Be³⁺ in an anisotropic trap, m = 2: a two-sided bound from Temple's inequality, and the terms that raise the lower bound

An electron moves at distance r from a charge 4 fixed at the origin, and at distance ρ from the z axis. A harmonic trap centred on the origin has frequency 15 along z and 4 across. E is the lowest level with angular momentum 2 about the z axis. In atomic units
  H = −∇²/2 + V, with V = −4/r + 8ρ² + 225z²/2.
The task is to bound E from both sides, without a basis set. Proved bounds are rounded outwards at each step, starting from unrounded values. The window and the final percentages come from the printed energies, and a number after “at most” is rounded up.

The configurations are 0 ≤ ρ ≤ r, and V = −4/r + 225r²/2 − 209ρ²/2. The lowest state is unique and has no nodes beyond those that its symmetry forces, so it is χ times a function of r and ρ, where χ = (x + iy)². As ∇²χ = 0, ∇²(χf) = χΔf, where Δf = ∇²f + 2∇χ·∇f/χ. Then
  |∇r|² = 1, |∇ρ|² = 1, ∇r·∇ρ = ρ/r, Δr = 6/r, Δρ = 5/ρ.

Let E₁ be the next level among states of this form, or the start of their continuum if there is none. On these states (H − E)(H − E₁) ≥ 0, as no level lies between. For a trial state with mean ⟨H⟩ < E₁ and variance σ² = ⟨H²⟩ − ⟨H⟩², that gives
  ⟨H⟩ − σ²/(E₁ − ⟨H⟩) ≤ E ≤ ⟨H⟩ (Temple's inequality).
E₁ may be replaced by a proved lower bound that is still above ⟨H⟩, but not by a variational estimate, which is too high. So first bound E₁ from below.

Share the kinetic energy between K = −κ∇²/2 − 4/r and L = −η²∇²/2 + 8ρ² + 225z²/2, with κ + η² = 1.
Take K first. This is hydrogen-like, with levels −8/(κn²), and among all states with this symmetry there is one with n = 3 below those with n = 4. So its two lowest levels are at least K₀ = −8/(9κ) and K₁ = −1/(2κ).
Now take L. This is an oscillator with frequencies 4η across the axis and 15η along it. So its two lowest levels are at least L₀ = 19.5η and L₁ = 27.5η.
By Weyl's inequality, E₁ is at least K₁ + L₀ and at least K₀ + L₁. Scan η from 0 to 0.95 in steps of 0.05. Some of the results, including the best, are:
  η | K₁ + L₀ | K₀ + L₁
  0 | −0.50 | −0.89
  0.3 | 5.30 | 7.27
  0.6 | 10.91 | 15.11
  0.9 | 14.91 | 20.07
  0.85 | 14.77 | 20.17
The best is η = 0.85, which proves E₁ ≥ 20.17.

Another way is to use 1/r ≤ 1/ρ, where ρ is the distance from the axis, and leave out the trap across it. The motions along and across the axis then separate. Across it, there is a two-dimensional hydrogen-like atom, with levels −8/n², and with this angular momentum the lowest two have n = 5/2 and 7/2, and are −32/25 and −32/49. Along it, there is an oscillator of frequency 15, whose two lowest levels of this symmetry are 7.5 and 37.5. Exciting one or the other gives at least 6.84 or 36.22, which proves E₁ ≥ 6.84.

The better of these is E₁ ≥ 20.17. Now take ψ = χP exp(−S). For any function g,
  H(χg exp(−S)) = χ(Wg + ∇S·∇g − Δg/2) exp(−S), with W = V + ΔS/2 − |∇S|²/2.
The variance is the mean square of Hψ/ψ − ⟨H⟩, the deviation of the local energy. Each round shows how much of it lies in a few regions, but chooses its term by scanning a fixed list of 18 terms for P and 3 for S, with S limited to three terms in all. A constant in a denominator is tried at two values, and the better is used. Terms are ranked by the lower bound that they give. The best term, one of the next four, the one with the lowest ⟨H⟩ and a few drawn at random are shortlisted and optimized more thoroughly, and the best of them is kept. A large variational calculation, which is no part of the proof, is done first to set the regions and the constants, to measure gains and to judge when to stop.
The tables below are only computed. Those of the shortlists use unrounded values, and leave out near-ties with the best. For each state that is kept, P is optimized again after S is rounded, and ⟨H⟩ and σ² are enclosed by quadrature with rigorous error bounds.

Start with S = 5.5r and P = 1. The local energy is
  W = 12.5/r − 15.125 + 112.5r² − 104.5ρ²,
so its mean and variance follow from those of its terms, which are shown rounded:
  term | mean | covariances with the terms so far
  1/r | 1.833333 | 0.67222
  r² | 0.462810 | −0.21212, 0.13005
  ρ² | 0.396694 | −0.18182, 0.11147, 0.10491
Then ⟨H⟩ ≈ 18.403 and σ² ≤ 155. Temple's correction is at most 155/1.76 ≤ 88.1, which proves −69.7 ≤ E ≤ 18.41.

Round 1. Of four regions, which may overlap, those with the most variance are:
  region | probability | share of σ² | mean deviation there
  r < 0.5 | 31% | 23% | 4
  r > 1.2 | 2% | 22% | 18
  ρ < 0.4 | 22% | 26% | 9
With S = αr, some shortlisted terms for P have these values of ∇S·∇g − Δg/2:
  g = ρ⁶/r⁴: −30ρ⁴/r⁴ + 26ρ⁶/r⁶ + 2αρ⁶/r⁵
  g = r²: 2αr − 7
  g = ρ⁴/(0.3 + r)²: −16ρ²/(0.3 + r)² + 4αρ⁴/(r(0.3 + r)²) + 14ρ⁴/(r(0.3 + r)³) − 2αρ⁴/(0.3 + r)³ − 3ρ⁴/(0.3 + r)⁴
With all the parameters optimized again for each shortlisted term:
  term | its coefficient | ⟨H⟩ | σ² | lower bound
  ρ⁶/r⁴ in P | 12 | 14.813 | 40.5 | 7.25
  r² in P | −0.38 | 17.888 | 118 | −33.8
  r² − ρ² in S | 5.2 | 14.711 | 15.0 | 11.96
  ρ⁴/(0.3 + r)² in P | 67 | 14.773 | 30.5 | 9.12
  ρ² in S | no gain (meaning under about 1% of what is left to gain)
Keep r² − ρ² in S. Rounded, S = 3.9r + 5(r² − ρ²) and P = 1.
Then ⟨H⟩ ≈ 14.710 and σ² ≤ 15.2. Temple's correction is at most 15.2/5.46 ≤ 2.79, which proves 11.91 ≤ E ≤ 14.71.

Round 2. Of four regions, which may overlap, those with the most variance are:
  region | probability | share of σ² | mean deviation there
  r < 0.5 | 15% | 37% | 3.5
  r > 1.2 | 11% | 45% | 5.8
  ρ > 1.2 | 11% | 44% | 6.0
With S = αr + β(r² − ρ²), some shortlisted terms for P have these values of ∇S·∇g − Δg/2:
  g = r: −3/r + α + 2βr − 2βρ²/r
  g = ρ⁴: 4αρ⁴/r − 16ρ²
With all the parameters optimized again for each shortlisted term:
  term | its coefficient | ⟨H⟩ | σ² | lower bound
  ρ² in S | 1.8 | 14.05099 | 0.0365 | 14.0450
  ρ²/(r(2 + r)) in P | −1.8 | 14.55308 | 11.0 | 12.59
  ρ⁴/(0.3 + r)² in P | −0.24 | 14.45391 | 8.94 | 12.89
  r in P | 22 | 14.21749 | 3.56 | 13.620
  ρ⁴ in P | −0.030 | 14.56619 | 11.4 | 12.53
Keep ρ² in S. Rounded, S = 1.14r + 6.95(r² − ρ²) + 1.8ρ² and P = 1.
Then ⟨H⟩ ≈ 14.051039 and σ² ≤ 0.0370. Temple's correction is at most 0.0370/6.11 ≤ 0.00606, which proves 14.04497 ≤ E ≤ 14.05104.

Round 3. Of four regions, which may overlap, those with the most variance are:
  region | probability | share of σ² | mean deviation there
  r < 0.5 | 12% | 39% | −0.07
  r > 1.2 | 4% | 13% | 0.09
  ρ < 0.4 | 6% | 40% | −0.28
With S = αr + β(r² − ρ²) + γρ², some shortlisted terms for P have these values of ∇S·∇g − Δg/2:
  g = 1/(1 + r²): 7/(1 + r²)² − 2αr/(1 + r²)² − 4βr²/(1 + r²)² + 4βρ²/(1 + r²)² − 4γρ²/(1 + r²)² − 4r²/(1 + r²)³
  g = ρ⁴: −16ρ² + 4αρ⁴/r + 8γρ⁴
  g = ρ⁴/r³: −16ρ²/r³ + 15ρ⁴/r⁵ + αρ⁴/r⁴ − 6βρ⁴/r³ + 6βρ⁶/r⁵ + 8γρ⁴/r³ − 6γρ⁶/r⁵
With all the parameters optimized again for each shortlisted term:
  term | its coefficient | ⟨H⟩ | σ² | lower bound
  1/(1 + r²) in P | −0.21 | 14.051015 | 0.0334 | 14.04556
  ρ²/(r(2 + r)) in P | −0.45 | 14.050292 | 0.00734 | 14.04909
  ρ⁴ in P | 0.0094 | 14.050980 | 0.0360 | 14.04510
  ρ⁴/r³ in P | −0.084 | 14.050578 | 0.0200 | 14.04731
Keep ρ²/(r(2 + r)) in P. Rounded, S = 0.98r + 7.18(r² − ρ²) + 1.82ρ² and P = 1 − 0.45ρ²/(r(2 + r)).
Then ⟨H⟩ ≈ 14.050298 and σ² ≤ 0.00740. Temple's correction is at most 0.00740/6.11 ≤ 0.00122, which proves 14.04907 ≤ E ≤ 14.05030.

Round 4. Of four regions, which may overlap, those with the most variance are:
  region | probability | share of σ² | mean deviation there
  r < 0.5 | 12% | 38% | 0.02
  r > 1.2 | 4% | 17% | 0.07
  ρ < 0.4 | 6% | 42% | −0.03
With S = αr + β(r² − ρ²) + γρ², some shortlisted terms for P have these values of ∇S·∇g − Δg/2:
  g = ρ⁴/r: −16ρ²/r + 6ρ⁴/r³ + 3αρ⁴/r² − 2βρ⁴/r + 2βρ⁶/r³ + 8γρ⁴/r − 2γρ⁶/r³
  g = 1/(0.3 + r): 3/(r(0.3 + r)²) − α/(0.3 + r)² − 2βr/(0.3 + r)² + 2βρ²/(r(0.3 + r)²) − 2γρ²/(r(0.3 + r)²) − 1/(0.3 + r)³
  g = ρ²: −6 + 2αρ²/r + 4γρ²
With all the parameters optimized again for each shortlisted term:
  term | its coefficient | ⟨H⟩ | σ² | lower bound
  ρ⁴/r in P | no gain
  1/(0.3 + r) in P | 0.059 | 14.050221 | 0.00419 | 14.04954
  ρ² in P | 0.20 | 14.050230 | 0.00542 | 14.04934
Keep 1/(0.3 + r) in P. Rounded, S = 0.8r + 7.26(r² − ρ²) + 1.89ρ² and P = 1 − 0.5ρ²/(r(2 + r)) + 0.06/(0.3 + r).
Then ⟨H⟩ ≈ 14.0502422 and σ² ≤ 0.00439. Temple's correction is at most 0.00439/6.11 ≤ 7.19×10⁻⁴, which proves 14.049523 ≤ E ≤ 14.050243.

Round 5. Of four regions, which may overlap, those with the most variance are:
  region | probability | share of σ² | mean deviation there
  r < 0.5 | 12% | 33% | −0.02
  r > 1.2 | 4% | 15% | −0.05
  ρ < 0.4 | 6% | 42% | −0.04
With S = αr + β(r² − ρ²) + γρ², some shortlisted terms for P have these values of ∇S·∇g − Δg/2:
  g = r: −3/r + α + 2βr − 2βρ²/r + 2γρ²/r
  g = rρ²: −6r − 5ρ²/r + 3αρ² + 2βrρ² − 2βρ⁴/r + 4γrρ² + 2γρ⁴/r
  g = r³: −12r + 3αr² + 6βr³ − 6βrρ² + 6γrρ²
With all the parameters optimized again for each shortlisted term:
  term | its coefficient | ⟨H⟩ | σ² | lower bound
  ρ⁴/(0.3 + r)² in P | 0.17 | 14.0501634 | 0.00146 | 14.049925
  ρ²/(0.3 + r) in P | −0.087 | 14.0502226 | 0.00404 | 14.049563
  r in P | no gain
  rρ² in P | 0.20 | 14.0501888 | 0.00260 | 14.049763
  ρ⁴/r in P | 0.14 | 14.0501818 | 0.00184 | 14.049881
  r³ in P | no gain
Keep ρ⁴/(0.3 + r)² in P. Rounded, S = 0.78r + 7.19(r² − ρ²) + 2.04ρ² and P = 1 − 0.39ρ²/(r(2 + r)) + 0.067/(0.3 + r) + 0.18ρ⁴/(0.3 + r)².
Then ⟨H⟩ ≈ 14.0501679 and σ² ≤ 0.00151. Temple's correction is at most 0.00151/6.11 ≤ 2.48×10⁻⁴, which proves 14.049919 ≤ E ≤ 14.050168.

Round 6. Of four regions, which may overlap, those with the most variance are:
  region | probability | share of σ² | mean deviation there
  r < 0.5 | 12% | 54% | −0.018
  r > 1.2 | 4% | 11% | 0.013
  ρ < 0.4 | 6% | 54% | −0.02
With S = αr + β(r² − ρ²) + γρ², some shortlisted terms for P have these values of ∇S·∇g − Δg/2:
  g = ρ⁴/r²: −16ρ²/r² + 11ρ⁴/r⁴ + 2αρ⁴/r³ − 4βρ⁴/r² + 4βρ⁶/r⁴ + 8γρ⁴/r² − 4γρ⁶/r⁴
With all the parameters optimized again for each shortlisted term:
  term | its coefficient | ⟨H⟩ | σ² | lower bound
  ρ²/(r(0.3 + r)) in P | 0.13 | 14.0501513 | 3.58×10⁻⁴ | 14.050093
  rρ² in P | 0.072 | 14.0501626 | 0.00127 | 14.049955
  ρ⁴/r² in P | −0.17 | 14.0501568 | 7.50×10⁻⁴ | 14.050034
Keep ρ²/(r(0.3 + r)) in P. Rounded, S = 0.57r + 7.315(r² − ρ²) + 2.08ρ² and P = 1 − 0.9ρ²/(r(2 + r)) + 0.12/(0.3 + r) + 0.173ρ⁴/(0.3 + r)² + 0.123ρ²/(r(0.3 + r)).
Then ⟨H⟩ ≈ 14.05015110 and σ² ≤ 3.67×10⁻⁴. Temple's correction is at most 3.67×10⁻⁴/6.11 ≤ 6.01×10⁻⁵, which proves 14.0500909 ≤ E ≤ 14.0501511.
In one more round, the computed lower bound comes within the search's tolerance of the large calculation's E, and the search stops without proving it.

The window is 6.0×10⁻⁵ wide. The large variational calculation gives E ≈ 14.0501446 and E₁ ≤ 22.75 (computed). So 89% of the window lies below E, and a better bound on E₁ could cut Temple's correction by at most 30%.